Bounds on the spin states of two spin-1 ions joined by a ligand at 105°

The cluster has six orbitals and eight electrons, with model parameters in eV:
- ions A and B: orbitals d₁ and d₂ at ε = −1; U = 3, J = 0.5
- ligand L: orbitals x and y at ε = −6; U = 4, J = 1.2
Each atom has Σ εᵢnᵢ + U Σ nᵢ↑nᵢ↓, plus Kanamori's (U − 5J/2)nᵢnⱼ − 2J Sᵢ·Sⱼ + J(c†ᵢ↑c†ᵢ↓cⱼ↓cⱼ↑ + h.c.) for each pair of its orbitals. The hopping −t Σσ (c†ᵢσ cⱼσ + h.c.) has t = 1.19 for A(d₁)–L(x); t = −1.19 for B(d₁)–L(x); t = 0.91 for A(d₁)–L(y) and B(d₁)–L(y); t = −0.1 for A(d₁)–B(d₁).

E(S) is this finite model's lowest energy with total spin S, measured from −13 eV, the rounded minimum without hopping. Which spin is lowest, and how much of the Hilbert space does a proof need?

Bounds are rounded outwards (lower ones down, upper ones up, after a tiny safety margin that can shift even round values). Differences and percentages come from the printed numbers.

Write n(s) for an atom with n electrons and spin s. The atomic multiplets used below are
- A and B: 1(1/2) at −1; 2(1) at −0.5; 2(0) at 0.5; 3(1/2) at 3.5
- L: 2(1) at −11.6; 2(0) at −9.2 and −6.8; 3(1/2) at −12; 4(0) at −12

Sort the states of spin S into classes by the multiplet on each atom, merging classes that differ by a symmetry of the bond pattern. If a state's parts have lengths xₖ, then ⟨H⟩ ≥ Σ fₖxₖ² − 2Σ τₖₗxₖxₗ, where fₖ is class k's atomic energy and τₖₗ, for l < k, is the norm of the hopping between two classes. So this comparison matrix's lowest eigenvalue bounds E(S) from below. H also conserves the parity of the electron count in each of {A(d₁), L(x), L(y), B(d₁)}, A(d₂) and B(d₂), so each parity sector can have its own matrix, and E(S) is at least the least of their bounds. Numerically a lowest state lies in (even, odd, odd) for S = 0, 1 and 2. There the matrix has eight classes for S = 0, eight classes for S = 1 and three classes for S = 2. Hopping within a class lowers f by the amount shown.

class | A L B | f | τ to earlier rows, S = 0 | τ to earlier rows, S = 1 | τ to earlier rows, S = 2 | x² at the bound, S = 2 | true weight
1 | 2(1) 4(0) 2(1) | 0 | – | – | – | 0.807 | 0.813
2 | 2(1) 4(0) 2(0) | 1 | no such state | – | no such state | – | –
3 | 2(0) 4(0) 2(0) | 2 | – | no such state | no such state | – | –
4 | 3(1/2) 4(0) 1(1/2) | 3.5 | 0.173 to 1, 0.100 to 3 | 0.141 to 1, 0.141 to 2 | no such state | – | –
5 | 3(1/2) 3(1/2) 2(1) | 4 | 2.12 to 1, 1.83 to 4, 0.0500 within | 2.12 to 1, 1.50 to 2, 1.83 to 4, 0.100 within | 2.12 to 1, 0.100 within | 0.184 | 0.179
6 | 3(1/2) 3(1/2) 2(0) | 5 | 2.12 to 3, 1.06 to 4, 0.0866 to 5, 0.0500 within | 1.50 to 2, 1.06 to 4, 0.0866 to 5, 0.0500 within | no such state | – | –
7 | 3(1/2) 2(1) 3(1/2) | 8.4 | 1.06 to 5, 1.83 to 6 | 1.83 to 5, 1.50 to 6 | 2.12 to 5 | 0.009 | 0.008
8 | 3(1/2) 2(0) 3(1/2) | 10.8 | 1.83 to 5, 1.06 to 6 | 1.83 to 5, 1.06 to 6 | no such state | – | –
9 | 3(1/2) 2(0) 3(1/2) | 13.2 | 1.83 to 5, 1.06 to 6 | 1.83 to 5, 1.06 to 6 | no such state | – | –

With their entries unrounded, the matrices' lowest eigenvalues are at least −1.3120, −1.7725 and −1.0121. Next, keep all states below a cut in f. Alone they give an upper bound. Keeping their coupling to the rest, whose own block is replaced by floors from its comparison matrix, gives a lower bound. For S = 2 the cuts keep 1, 1, 9, 15 and 15 of 15 states. The last row is a verified diagonalization, and the others took 0.4 s in all.

method | E(0) | E(1) | E(2)
classes by charge alone | ≥ −2.3203 | ≥ −1.9181 | ≥ −1.0522
classes by multiplet | ≥ −1.5967 | ≥ −2.3579 | ≥ −1.0522
classes by multiplet and parity | ≥ −1.3120 | ≥ −1.7725 | ≥ −1.0121
cut at 1 eV | [−1.312, 0.001] | [−1.773, 0.001] | [−1.013, 0.001]
cut at 3 eV | [−1.312, 0.001] | [−1.773, 0.001] | [−1.013, 0.001]
cut at 6 eV | [−0.9807, −0.9118] | [−0.9848, −0.9138] | [−0.9928, −0.9179]
cut at 10 eV | [−0.9807, −0.9313] | [−0.9848, −0.9534] | [−0.9928, −0.9927]
cut at 16 eV | [−0.9807, −0.9806] | [−0.9848, −0.9847] | [−0.9928, −0.9927]
all states | [−0.98063, −0.98062] | [−0.98472, −0.98471] | [−0.99272, −0.99271]

For S = 2 the multiplet bound in the sector shown misses the last row's upper end by 0.01939 eV, or 2.0% of |E(2)|, which measures the gain from hopping. Making the true state's couplings between classes all negative changes nothing, so the slack comes from its parts not attaining the norms and floors. Finer classes needn't help: for S = 1, splitting the charge classes by multiplet lowers the bound. The ground state is a quintet, and the triplet is 7.99 to 8.01 meV higher. Given its upper bound, the rows down to the cut at 6 eV already exclude the other spins shown. Comparing the bounds by multiplet and parity with each other would wrongly favour S = 1. Successive intervals from S = 0 are in the ratio 1 : 1.96, where a Heisenberg coupling gives 1 : 2 and pure double exchange gives equal ones.

With every hopping scaled, the bound by multiplet and parity and a numerical eigenvector give these brackets.

factor | E(0) | E(1) | E(2) | width/|E(2)|
0.25 | [−0.0730, −0.0695] | [−0.0758, −0.0695] | [−0.06993, −0.06957] | 0.52%
0.5 | [−0.305, −0.269] | [−0.355, −0.270] | [−0.2741, −0.2712] | 1.1%
1.5 | [−2.965, −1.974] | [−3.882, −1.983] | [−2.048, −1.998] | 2.5%
2 | [−5.449, −4.092] | [−6.640, −3.666] | [−3.256, −3.168] | 2.8%